Temple and Schur bounds for Fe₃Mo as a sulfide-bridged chain

Sites 1, 3 are Fe²⁺ (s = 2); site 2 is Fe³⁺ (s = 5/2); site 4 is Mo³⁺ (s = 3/2). H = Σ J Sᵢ·Sⱼ over 3 bonds (model values, cm⁻¹):
J = 130 on 2–3
J = 100 on 1–2, 3–4
Bound E(S), the lowest energy of total spin S, and find the ground state's spin.

Bounds are rounded outwards (lower ones down, upper ones up), and the squared elements w and the terms of Schur's sum are rounded up. Errors and differences come from the printed numbers.

With S(…) summing spins, H is H₀ = 100 S(1,3)·S₂ plus V = 30 S₂·S₃ + 100 S₃·S₄. If S(1,3) and S(1,2,3) have spins a and b, H₀ has Kambe's levels ε = −50 a(a+1) + 50 b(b+1) − 437.5. Piece by piece,
  30 S₃·S(2,4) ≥ −30×2×(4 + 1) = −300
  70 S₃·S₄ ≥ −70×(3/2)×(2 + 1) = −315
Pairs in several pieces get their full J: 70 + 30 = 100 on 3–4. So V ≥ −300 − 315 = −615.

By Weyl, a sector's nth level is at least its nth ε − 615; ρ is this bound for n = 2. Its first Kambe state has ⟨H⟩ = η ≥ E, where each bond of V adds J × projection factors × the dot product of the groups it joins. V's squared elements w to other states follow from 6j symbols, and only nonzero ones are listed. Temple gives E ≥ η − Σw/(ρ − η) if η < ρ. The Schur complement gives E ≥ L if L < ρ and Σ w/(ε − 615 − L) ≤ η − L.

S = 0, 4 multiplets: (a, b) = (4, 3/2) at ε = −1250, (3, 3/2) at −850, (2, 3/2) at −550, (1, 3/2) at −350.
  η = −1250 + 30×(1/2)×(−25/2) + 100×(−15/4) = −1812.5, and ρ = −1465.
  To (3, 3/2) at −850: w = (30 − 100)²×135/112 < 5907
  Temple: E ≥ −1812.5 − 5907/347.5 ≥ −1829.50.
  Schur: L = −1828.74 works, as 5907/363.74 ≤ 16.24 ≤ 16.24.

S = 1, 11 multiplets: (a, b) = (4, 3/2) at ε = −1250, (3, 1/2) at −1000, (4, 5/2) at −1000, (3, 3/2) at −850, …
  η = −1250 + 30×(1/2)×(−25/2) + 100×(−11/4) = −1712.5, and ρ = −1615.
  To (3, 1/2) at −1000: w = 100²×15/14 < 10715
  To (4, 5/2) at −1000: w = 100²×3/4 = 7500
  To (3, 3/2) at −850: w = (15×30 − 11×100)²×3/560 < 2264
  To (3, 5/2) at −600: w = 100²×3/140 < 214.3
  Temple: E ≥ −1712.5 − 20693.3/97.5 ≥ −1924.74, worse than Weyl's −1865.
  Schur: L = −1811.9 works, as 10715/196.9 + 7500/196.9 + 2264/346.9 + 214.3/596.9 ≤ 54.419 + 38.091 + 6.527 + 0.36 = 99.397 ≤ 99.4.

S = 2, 15 multiplets: (a, b) = (4, 3/2) at ε = −1250, (3, 1/2) at −1000, (4, 5/2) at −1000, (3, 3/2) at −850, …
  η = −1250 + 30×(1/2)×(−25/2) + 100×(−3/4) = −1512.5, and ρ = −1615.
  To (3, 1/2) at −1000: w = 100²×27/14 < 19286
  To (4, 5/2) at −1000: w = 100²×7/4 = 17500
  To (3, 3/2) at −850: w = (5×30 − 100)²×27/560 < 120.6
  To (3, 5/2) at −600: w = 100²×1/20 = 500
  Temple fails, as η ≥ ρ.
  Schur: L = −1762.77 works, as 19286/147.77 + 17500/147.77 + 120.6/297.77 + 500/547.77 ≤ 130.514 + 118.428 + 0.406 + 0.913 = 250.261 ≤ 250.27.

S = 3, 16 multiplets: (a, b) = (4, 3/2) at ε = −1250, (4, 5/2) at −1000, (3, 3/2) at −850, (4, 7/2) at −650, …
  η = −1250 + 30×(1/2)×(−25/2) + 100×(9/4) = −1212.5, and ρ = −1615.
  To (4, 5/2) at −1000: w = 100²×2 = 20000
  To (3, 3/2) at −850: w = (5×30 + 3×100)²×27/560 < 9764
  To (3, 5/2) at −600: w = 100²×2/35 < 571.5
  Temple fails, as η ≥ ρ.
  Schur: L = −1664.75 works, as 20000/49.75 + 9764/199.75 + 571.5/449.75 ≤ 402.011 + 48.882 + 1.271 = 452.164 ≤ 452.25.

Diagonalization certifies −1821.5393 ≤ E(0) ≤ −1821.5392. Errors from that upper end, relative to η − E ≈ −1812.5 + 1821.5392 = 9.0392, with Schur and Ritz keeping the lowest Kambe states exactly:
  Weyl: ≥ −1865 (481%)
  Temple: ≥ −1829.50 (88%)
  1 state: ≥ −1828.74 (80%), ≤ −1812.5 (100%)
  2 states: ≥ −1821.71 (1.9%), ≤ −1821.33 (2.3%)
  3 states: ≥ −1821.5418 (0.029%), ≤ −1821.5359 (0.037%)
Second-order perturbation theory, −1812.5 − 5907/400 ≈ −1827.27, is too low by 63% of η − E.

For other spins Weyl gives E(4) ≥ −1615 from (4, 5/2), E(5) ≥ −1265 from (4, 7/2), E(6) ≥ −815 from (4, 9/2), and no less for the rest. So S = 0 is lowest, by between −1811.9 + 1821.5392 = 9.6392 and −1712.5 + 1821.5393 = 109.0393 cm⁻¹.